A sum of squares for an Ising–XXZ model on a tree of five sites

Each site has a spin ½ with Pauli matrices X, Y, Z, and a string is a product of these. Enclose the lowest eigenvalue E₀ of
  (a) H = −Z₁Z₂ − 2Z₂Z₃ − 4Z₂Z₄ − 2Z₄Z₅ + 3X₄X₅ + 3Y₄Y₅ + 3X₂X₃ + 3Y₂Y₃
  (b) H = 3Z₁Z₂ − 3Z₂Z₃ + 3Z₂Z₄ + 3Z₄Z₅ + 2X₁X₂ + 2Y₁Y₂ + 4X₄X₅ + 4Y₄Y₅

(a) Giving each term its own lowest eigenvalue, E₀ ≥ −21. The aim is to write the energy as a constant plus squares A†A, whose means cannot be negative. In A†A, two strings with real coefficients leave a cross term only if they commute, and a relative factor i reverses that. Take
  A₁ = 5 + Z₂Z₃ − 10Z₂Z₄ + Z₄Z₅ − 5iZ₂Y₄X₅ + 5iZ₂X₄Y₅ + 2Z₂Z₅
    A₁†A₁ = 181 + 10Z₂Z₃ − 96Z₂Z₄ − 80Z₄Z₅ − 20Z₃Z₄ + 2Z₂Z₃Z₄Z₅ + 4Z₃Z₅ + 120X₄X₅ + 120Y₄Y₅
  A₂ = 1 − Z₁Z₂ + Z₂Z₃ − Z₁Z₃
    A₂² = 4 − 4Z₁Z₂ + 4Z₂Z₃ − 4Z₁Z₃
  A₃ = 6Y₂ + 3Y₃ − iZ₁X₂ − 3iZ₂X₃ − 2iX₂Z₃ − 2iX₂Z₄
    A₃†A₃ = 63 + 48Y₂Y₃ − 12Z₁Z₂ + 48X₂X₃ − 42Z₂Z₃ − 24Z₂Z₄ + 4Z₁Z₃ + 4Z₁Z₄ + 8Z₃Z₄
Let W = 2A₁†A₁ + 5A₂² + 5A₃†A₃, and compare it with the energy term by term:
operator | coefficient in W | in 80H
Z₁Z₂ | 5·(−4) + 5·(−12) = −80 | −80
Z₂Z₃ | 2·10 + 5·4 + 5·(−42) = −170 | −160
Z₂Z₄ | 2·(−96) + 5·(−24) = −312 | −320
Z₄Z₅ | 2·(−80) = −160 | −160
X₄X₅ | 2·120 = 240 | 240
Y₄Y₅ | 2·120 = 240 | 240
X₂X₃ | 5·48 = 240 | 240
Y₂Y₃ | 5·48 = 240 | 240
Z₃Z₄ | 2·(−20) + 5·8 = 0 | 0
Z₂Z₃Z₄Z₅ | 2·2 = 4 | 0
Z₃Z₅ | 2·4 = 8 | 0
Z₁Z₃ | 5·(−4) + 5·4 = 0 | 0
Z₁Z₄ | 5·4 = 20 | 0
1 | 2·181 + 5·4 + 5·63 = 697 | 0
So 80H = W − 697 + 10Z₂Z₃ − 8Z₂Z₄ − 4Z₂Z₃Z₄Z₅ − 8Z₃Z₅ − 20Z₁Z₄. As ⟨W⟩ ≥ 0 and no string's mean exceeds 1 in size, E₀ ≥ (−697 − 10 − 8 − 4 − 8 − 20)/80 = −9.3375.

For an upper bound, take the uniform mixture with Z₁Z₂ = Z₂Z₃ = Z₂Z₄ = Z₄Z₅ = 1. Only products of the fixed strings have nonzero means, so ⟨X₄X₅⟩ = ⟨Y₄Y₅⟩ = ⟨X₂X₃⟩ = ⟨Y₂Y₃⟩ = 0. This gives ⟨H⟩ = −1 − 2 − 4 − 2 = −9.

Hence −9.3375 ≤ E₀ ≤ −9, a gap of 3.8% of the trial energy's depth below the spectrum's mean (at 0). Numerically (uncertified) E₀ ≈ −9.0000, so the lower bound has all of the slack. Of the unrounded lower bound's slack in the ground state, in shares rounded to add up, the squares in turn hold 7%, 0%, 19%, and the leftover terms 74%.

(b) Term by term, E₀ ≥ −24. Take
  A₁ = 3 − 4Z₁Z₂ + 10Y₁Y₂ − 6iY₁X₂Z₃ − iZ₂Y₄X₅ + iZ₂X₄Y₅
    A₁†A₁ = 163 − 24Z₁Z₂ + 60Y₁Y₂ + 80X₁X₂ − 120Z₂Z₃ + 20Y₁X₂Y₄X₅ − 20Y₁X₂X₄Y₅ − 2Z₄Z₅
  A₂ = 3Z₂ + 8Z₄ − iY₁X₂ + 4iY₄X₅ − 4iX₄Y₅
    A₂†A₂ = 106 + 48Z₂Z₄ + 6Y₁Y₂ + 64X₄X₅ + 64Y₄Y₅ − 8Y₁X₂Y₄X₅ + 8Y₁X₂X₄Y₅ − 32Z₄Z₅
Let W = 2A₁†A₁ + 5A₂†A₂:
operator | in W | in 80H
Z₁Z₂ | 2·(−24) = −48 | 240
Z₂Z₃ | 2·(−120) = −240 | −240
Z₂Z₄ | 5·48 = 240 | 240
Z₄Z₅ | 2·(−2) + 5·(−32) = −164 | 240
X₁X₂ | 2·80 = 160 | 160
Y₁Y₂ | 2·60 + 5·6 = 150 | 160
X₄X₅ | 5·64 = 320 | 320
Y₄Y₅ | 5·64 = 320 | 320
Y₁X₂Y₄X₅ | 2·20 + 5·(−8) = 0 | 0
Y₁X₂X₄Y₅ | 2·(−20) + 5·8 = 0 | 0
1 | 2·163 + 5·106 = 856 | 0
So 80H = W − 856 + 288Z₁Z₂ + 404Z₄Z₅ + 10Y₁Y₂. Thus E₀ ≥ (−856 − 288 − 404 − 10)/80 = −19.475.

For an upper bound, start from the uniform mixture with Z₁Z₂ = X₄X₅ = Y₄Y₅ = −1, Z₂Z₃ = 1. With c = cos θ and s = sin θ, U = exp(iθG/2) has U†PU = cP + i·sPG if P anticommutes with G. Apply U in turn for
  G = X₁Y₂Z₃, c₁ = 3/5, s₁ = 4/5
  G = Z₂X₄Y₅, c₂ = 24/25, s₂ = −7/25
Only products of the fixed strings have nonzero means in the starting state, so ⟨Z₁Z₂⟩ = ⟨Z₄Z₅⟩ = −1, ⟨Z₂Z₃⟩ = c₁ = 3/5, ⟨Z₂Z₄⟩ = s₂ = −7/25, ⟨X₁X₂⟩ = ⟨Y₁Y₂⟩ = −s₁c₂ = −96/125, ⟨X₄X₅⟩ = ⟨Y₄Y₅⟩ = −c₂ = −24/25. This gives ⟨H⟩ = 3·(−1) − 3·(3/5) + 3·(−7/25) + 3·(−1) + 2·(−96/125) + 2·(−96/125) + 4·(−24/25) + 4·(−24/25) = −19.392.

Hence −19.475 ≤ E₀ ≤ −19.392, a gap of 0.43% of the trial energy's depth below the spectrum's mean (at 0). Numerically E₀ ≈ −19.4164, so the lower bound has 71% of the slack. The squares hold 22%, 28%, and the leftover terms 50%.